Making a bootstrap see the offset charge of a loop of three Josephson junctions

Superconducting islands 1 and 2 and the ground, 0, are joined by the junctions 1–0, 1–2 and 2–0. A junction of the default area, 1, has capacitance C and Josephson energy 0.5, in units of e²/2C. A further capacitance C joins 2–0. H = 4(n − g)ᵀc⁻¹(n − g) + V, where c is the capacitance matrix in units of C, nⱼ = −i ∂/∂φⱼ counts Cooper pairs, with no cut-off, the offset charges are g = (0.5, 0), and
  V = −0.5 cos φ₁ − 0.5 cos φ₂ − 0.5 cos(φ₁ − φ₂).
Bound the ground energy E₀.

Bounds, including those on the charging energy, ε and the shift, are rounded outwards (lower ones down, upper ones up). Gaps and percentages come from the printed numbers.

Here c = [2, −1; −1, 3], so the charging energy at g = 0 is 2.4n₁² + 1.6n₁n₂ + 1.6n₂². With the offsets it is 2.4n₁² + 1.6n₁n₂ + 1.6n₂² − 2.4n₁ − 0.8n₂ + 0.6. With uⱼ = exp(iφⱼ), n − g has the same commutators as n, so squares alone can't prove more than the ground energy at g = 0. But charges are integers, which makes each of these products P nonnegative:
  n₁(n₁ − 1), n₂(n₂ − 1), (n₁ + n₂)(n₁ + n₂ − 1), (n₁ − n₂)(n₁ − n₂ − 1)

Subtracting
  1.2n₁(n₁ − 1) + 0.4(n₁ + n₂)(n₁ + n₂ − 1)
leaves the charging energy 0.8n₁² + 0.8n₁n₂ + 1.2n₂² − 0.8n₁ − 0.4n₂ + 0.6, which is at least 0.4 for all real n. Its offset can only raise the energy, so E₀ ≥ 0.4 + min ε, where ε is the local energy of any exp F under 0.8n₁² + 0.8n₁n₂ + 1.2n₂² + V. Take
  F = 0.44 cos φ₁ + 0.3 cos φ₂ + 0.3 cos(φ₁ − φ₂)
  ∂₁F = −0.44 sin φ₁ − 0.3 sin(φ₁ − φ₂)
  ∂₂F = −0.3 sin φ₂ + 0.3 sin(φ₁ − φ₂)
  ε = −0.18544 − 0.22 cos φ₁ − 0.1928 cos φ₂ + 0.07744 cos 2φ₁ + 0.0528 cos(φ₁ + φ₂) − 0.1928 cos(φ₁ − φ₂) + 0.054 cos 2φ₂ + 0.0528 cos(2φ₁ − φ₂) + 0.072 cos(φ₁ − 2φ₂) + 0.054 cos(2φ₁ − 2φ₂)
A sum of squares proves ε ≥ −0.58, so E₀ ≥ −0.18. On the charge states (0, −1), (0, 0), (0, 1), (1, −1), (1, 0),
  H = [3, −0.25, 0, −0.25, 0; −0.25, 0.6, −0.25, −0.25, −0.25; 0, −0.25, 1.4, 0, −0.25; −0.25, −0.25, 0, 1.4, −0.25; 0, −0.25, −0.25, −0.25, 0.6],
and the vector (0.12, 1, 0.39, 0.41, 0.96) gives E₀ ≤ 0.132.

Level L imposes ⟨O†O⟩ ≥ 0 on products of up to L of V's exponentials, or up to L − 1 and one charge, and ⟨O†PO⟩ ≥ 0 on products of up to L − 1. The duals are checked exactly. The gap is the distance to the best upper bound, relative to the shift E₀(g) − E₀(0) ≈ 0.286.

L | free moments | lower bound without P | with P | gap | seconds
1 | 20 | −0.38 | −0.18 | 0.87 | 0.04
2 | 98 | −0.2219 | 0.0592 | 0.038 | 0.3
3 | 248 | −0.21599 | 0.06928 | 0.0029 | 7

A trial state with all |nⱼ| ≤ 15 gives E₀ ≤ 0.07012. At g = 0, the last bound without P and a similar trial state put E₀(0) in [−0.21599, −0.21585], so the shift lies in [0.28513, 0.28611]. At level 2 the heaviest term with P is about 1.2 O†PO, with P = n₁(n₁ − 1) and O ≈ 1 − 0.1u₁ − 0.1u₁⁻¹ − 0.1u₁u₂⁻¹ − 0.1u₁⁻¹u₂, rounded to tenths and without any smaller terms.

kept at level 2 (selected cases) | lower bound | part of the full gain
no P | −0.2219 | 0%
only ⟨P⟩ ≥ 0 | −0.0435 | 63.5%
only single islands' P | 0.0172 | 85.1%
only P = n₁(n₁ − 1) | 0.0172 | 85.1%
only P = n₂(n₂ − 1) | −0.2219 | 0%
only P = (n₁ + n₂)(n₁ + n₂ − 1) | −0.0849 | 48.7%
everything | 0.0592 | 100%

The last optimum without P has ⟨n⟩ = g, and its least ⟨P⟩ is ⟨n₁(n₁ − 1)⟩ = −0.19, which no integer charge allows.

As the first offset varies:

g₁ | E₀, from level 2 and a trial state
0 | [−0.2219, −0.2158]
0.1 | [−0.2054, −0.1971]
0.2 | [−0.154, −0.142]
0.3 | [−0.074, −0.061]
0.4 | [0.015, 0.027]